Free energy of a lattice gas with plaquette interactions

Each site of the infinite square lattice is empty (0) or occupied (1). Every 2×2 block has Boltzmann weight 2 with no particle, just an adjacent pair or three particles; 1 with one particle, just a diagonal pair or four particles. Bound κ = lim Z^(1/N), where Z sums these weights on a rectangle of N sites with free boundaries. The free energy per site is −kT ln κ.

Bounds are rounded outwards (lower ones down, upper ones up), and the gaps between them come from the printed numbers.

Let λₙ and μₙ be the growth factors of Z per row on an open strip and on a cylinder, with rows of n sites. Building Z column by column instead uses a matrix S that is symmetric, because the weights are mirror symmetric. Rayleigh's principle for S, with half of a strip as trial vector, gives κ^(n−m) ≥ λₙ/λₘ for odd m < n, and tr Sⁿ gives κⁿ ≤ μₙ for even n (Calkin–Wilf).

Each growth factor is the top eigenvalue of a transfer matrix T. Rows equivalent under spatial symmetry form one class. Entry (i, j) sums the weights of all rows of class j that can follow one of class i.

Strip of 1, on 0, 1: T = [1 1; 1 1], so λ₁ = 2.
Strip of 2, on 00, 01, 11: T = [2 2 2; 1 3 2; 2 4 1] has the characteristic factor x² − 5x − 8, so λ₂ = (5 + √57)/2 ≈ 6.2749.
Cylinder of 2, joined both ways round, on 00, 01, 11: T = [4 2 4; 1 5 4; 4 8 1] has the characteristic factor x² − 7x − 42, so μ₂ = (7 + √217)/2 ≈ 10.865.
Strip of 3, on 000, 001, 010, 011, 101, 111: T = [4 4 1 4 1 4; 2 5 1 4 2 4; 1 2 4 8 1 4; 2 4 4 6 2 2; 1 4 1 4 4 4; 4 8 4 4 4 1] maps (22, 22, 25, 24, 22, 29) to (435, 435, 496, 478, 435, 577), so 435/22 ≤ λ₃ ≤ 478/24. Numerically, λ₃ ≈ 19.841.
Cylinder of 3, on 000, 001, 011, 111: T = [8 6 6 8; 2 10 10 8; 2 10 12 4; 8 24 12 1] maps (33, 35, 31, 48) to (1044, 1110, 980, 1524), so 980/31 ≤ μ₃ ≤ 1524/48. Numerically, μ₃ ≈ 31.685.
Strip of 4, on 0000, 0001, 0010, 0011, 0101, 0110, 0111, 1001, 1011, 1111: T = [8 8 4 8 2 2 8 2 4 8; 4 10 3 6 3 2 8 4 6 8; 2 3 9 10 5 4 12 1 6 8; 4 6 10 8 6 4 10 2 6 4; 1 3 5 6 9 4 12 2 10 8; 2 4 8 8 8 4 8 2 8 4; 4 8 12 10 12 4 6 4 10 2; 2 8 2 4 4 2 8 8 8 8; 2 6 6 6 10 4 10 4 8 4; 8 16 16 8 16 4 4 8 8 1] maps (29, 29, 33, 32, 33, 30, 37, 29, 32, 45) to (1820, 1820, 2072, 1994, 2072, 1868, 2328, 1820, 1994, 2809), so 1868/30 ≤ λ₄ ≤ 2328/37. Numerically, λ₄ ≈ 62.623.
Cylinder of 4, on 0000, 0001, 0011, 0101, 0111, 1111: T = [16 16 16 2 16 16; 4 21 20 5 24 16; 4 20 20 8 24 8; 1 10 16 17 40 16; 4 24 24 20 28 4; 16 64 32 32 16 1] maps (19, 21, 19, 24, 23, 34) to (1904, 2113, 1892, 2405, 2296, 3426), so 1892/19 ≤ μ₄ ≤ 3426/34. Numerically, μ₄ ≈ 100.17.

Each eigenvalue lies between a Rayleigh quotient and the largest ratio (Tv)ᵢ/vᵢ of a positive vector (Collatz–Wielandt), and what follows uses those enclosures unrounded, or the exact values. The table skips some odd n, takes the best m, and gives the least gap so far in ln κ over the estimated entropy, Δ ≈ 0.631 per site.
n | m | κ ≥ | κ ≤ | gap/Δ | time
2 | 1 | 3.1374 | 3.2963 | 7.8% | <0.01 s
3 | 1 | 3.1497 | – | 7.2% | <0.01 s
4 | 3 | 3.1561 | 3.1636 | 0.38% | <0.01 s
5 | 3 | 3.1572 | – | 0.32% | <0.01 s
6 | 5 | 3.15761 | 3.15815 | 0.027% | <0.01 s
8 | 7 | 3.157780 | 3.157828 | 0.0024% | <0.01 s
10 | 9 | 3.1577998 | 3.1578045 | 0.00024% | <0.01 s
12 | 11 | 3.15780207 | 3.15780255 | 2.4×10⁻⁵% | 0.03 s
14 | 13 | 3.157802330 | 3.157802382 | 2.6×10⁻⁶% | 0.1 s
15 | 13 | 3.157802353 | – | 1.5×10⁻⁶% | 0.1 s

Parity matters here: λ₃/λ₂ = 3.1620 exceeds κ. The trial vector may also weight the states 0, 1 along each side of the strip: (7, 8) lifts √(λ₃/λ₁) from 3.1497 to 3.1540, and (7, 8) lifts √(λ₅/λ₃) from 3.157257 to 3.157766.

Altogether 3.157802353 ≤ κ ≤ 3.157802382, so 1.1498763277 ≤ ln κ ≤ 1.1498763370. With all weights raised to the powers 1 ∓ 0.0002, μ₁₄ gives κ ≤ 3.157474714 and κ ≤ 3.158130100. As ln κ is convex in that power, chords to κ ≥ 3.157802353 bound its slope, the mean log weight per site: 0.51880 ≤ ⟨ln w⟩ ≤ 0.51893. So the entropy has 0.63094 ≤ ln κ − ⟨ln w⟩ ≤ 0.63108.